Bounds on the width of the lowest band of a planar rotor in the potential −cos φ + 10 cos 6φ

A planar rotor has H = (n − g)² + V in units of its rotational constant, with V = −cos φ + 10 cos 6φ and n = −i d/dφ on functions of period 2π. A flux of g quanta threads its ring. Bound the width of the lowest band, Δ, which is the ground energy at g = ½ minus that at g = 0.

Bounds, including derived ones, are rounded outwards (lower ones down, upper ones up). The relative width of Δ's interval comes from the printed numbers.

Gauging g away makes ψ periodic at g = 0 and antiperiodic at g = ½. Let E₀ be the lowest periodic level, and E₊ and E₋ the lowest even and odd antiperiodic ones, so that Δ = min(E₊, E₋) − E₀. In z = cos φ, V = 320z⁶ − 480z⁴ + 180z² − z − 10. Each of these states has the sign of a known function G, so μₜ = ∫zᵗ Gψ dφ are moments of a positive measure (Handy and Bessis). Write (H − E)Gh = GR, with primes for d/dz. Then ∫GRψ = 0 for h = zᵗ is their recursion, and their Hankel minors are nonnegative.
For E₀, with G = 1 and μ₀ = 1:
  R = (z² − 1)h″ + zh′ + (320z⁶ − 480z⁴ + 180z² − z − 10 − E)h
  320μₜ₊₆ − 480μₜ₊₄ + 180μₜ₊₂ − μₜ₊₁ + [(t² − 10) − E]μₜ − t(t − 1)μₜ₋₂ = 0
  μ₆ = (10 + E + μ₁ − 180μ₂ + 480μ₄)/320
  μ₇ = (9μ₁ + Eμ₁ + μ₂ − 180μ₃ + 480μ₅)/320
  μ₈ = (34 + 3E + 3μ₁ − 528μ₂ + 2Eμ₂ + 2μ₃ + 1080μ₄)/640
  μ₄μ₆ − μ₅² = (10μ₄ + Eμ₄ + μ₁μ₄ − 180μ₂μ₄ + 480μ₄² − 320μ₅²)/320 ≥ 0
For E₊, with G = cos(φ/2) and μ₀ = 1:
  R = (z² − 1)h″ + (2z − 1)h′ + (320z⁶ − 480z⁴ + 180z² − z − 9.75 − E)h
  320μₜ₊₆ − 480μₜ₊₄ + 180μₜ₊₂ − μₜ₊₁ + [0.25(4t² + 4t − 39) − E]μₜ − tμₜ₋₁ − t(t − 1)μₜ₋₂ = 0
  μ₆ = (39 + 4E + 4μ₁ − 720μ₂ + 1920μ₄)/1280
  μ₇ = (4 + 31μ₁ + 4Eμ₁ + 4μ₂ − 720μ₃ + 1920μ₅)/1280
  μ₈ = (133 + 12E + 28μ₁ − 2130μ₂ + 8Eμ₂ + 8μ₃ + 4320μ₄)/2560
  μ₄μ₆ − μ₅² = (39μ₄ + 4Eμ₄ + 4μ₁μ₄ − 720μ₂μ₄ + 1920μ₄² − 1280μ₅²)/1280 ≥ 0
For E₋, with G = sin(φ/2) and μ₀ = 1:
  R = (z² − 1)h″ + (2z + 1)h′ + (320z⁶ − 480z⁴ + 180z² − z − 9.75 − E)h
  320μₜ₊₆ − 480μₜ₊₄ + 180μₜ₊₂ − μₜ₊₁ + [0.25(4t² + 4t − 39) − E]μₜ + tμₜ₋₁ − t(t − 1)μₜ₋₂ = 0
  μ₆ = (39 + 4E + 4μ₁ − 720μ₂ + 1920μ₄)/1280
  μ₇ = (−4 + 31μ₁ + 4Eμ₁ + 4μ₂ − 720μ₃ + 1920μ₅)/1280
  μ₈ = (133 + 12E − 4μ₁ − 2130μ₂ + 8Eμ₂ + 8μ₃ + 4320μ₄)/2560
  μ₄μ₆ − μ₅² = (39μ₄ + 4Eμ₄ + 4μ₁μ₄ − 720μ₂μ₄ + 1920μ₄² − 1280μ₅²)/1280 ≥ 0

An h with R > 0 contradicts this, and so excludes E. The table has the best bounds found as more moments are used, each with an exactly checked h. Diagonalization guides the search for E.

moments up to | E₀ | E₊ | E₋ | Δ | seconds
z⁶ | [−10.87, 11.07] | [−10.66, 11.27] | [−10.66, 11.31] | ≤ 22.2 | 0.2
z⁸ | [−10.44, 9.71] | [−10.36, 9.73] | [−9.44, 10.65] | ≤ 20.2 | 0.2
z¹⁰ | [−10.38, 9.63] | [−10.06, 9.57] | [−9.20, 10.49] | ≤ 20.0 | 0.2
z¹² | [−3.36, 0.60] | [−3.17, 0.36] | [−2.87, 0.94] | ≤ 3.72 | 0.3
z¹⁶ | [−3.04, −0.35] | [−2.93, −0.48] | [−2.03, 0.34] | ≤ 2.56 | 0.3
z²⁰ | [−1.810, −1.712] | [−1.791, −1.691] | [−0.88, −0.77] | ≤ 0.119 | 0.4
z²⁴ | [−1.769, −1.752] | [−1.7434, −1.7386] | [−0.831, −0.819] | [0.0086, 0.0304] | 0.6
z²⁸ | [−1.7617, −1.7601] | [−1.7416, −1.7403] | [−0.8259, −0.8244] | [0.0185, 0.0214] | 0.9
z³² | [−1.760904, −1.760889] | [−1.740966, −1.740950] | [−0.825160, −0.825144] | [0.019923, 0.019954] | 1

The last interval for Δ has a width of 0.0016 times its midpoint. At g = ½ the ground state is even about φ = 0 in this gauge, and the first excitation energy lies in [0.915790, 0.915822].

The same method gives Δ as the moment of inertia is scaled, with V and the unit of energy kept. The factor 3 is left out, as Δ was not enclosed there.

factor | Δ
0.5 | [0.1591175, 0.1591194]
1 | [0.019923, 0.019954]
2 | [0.0003375, 0.0003404]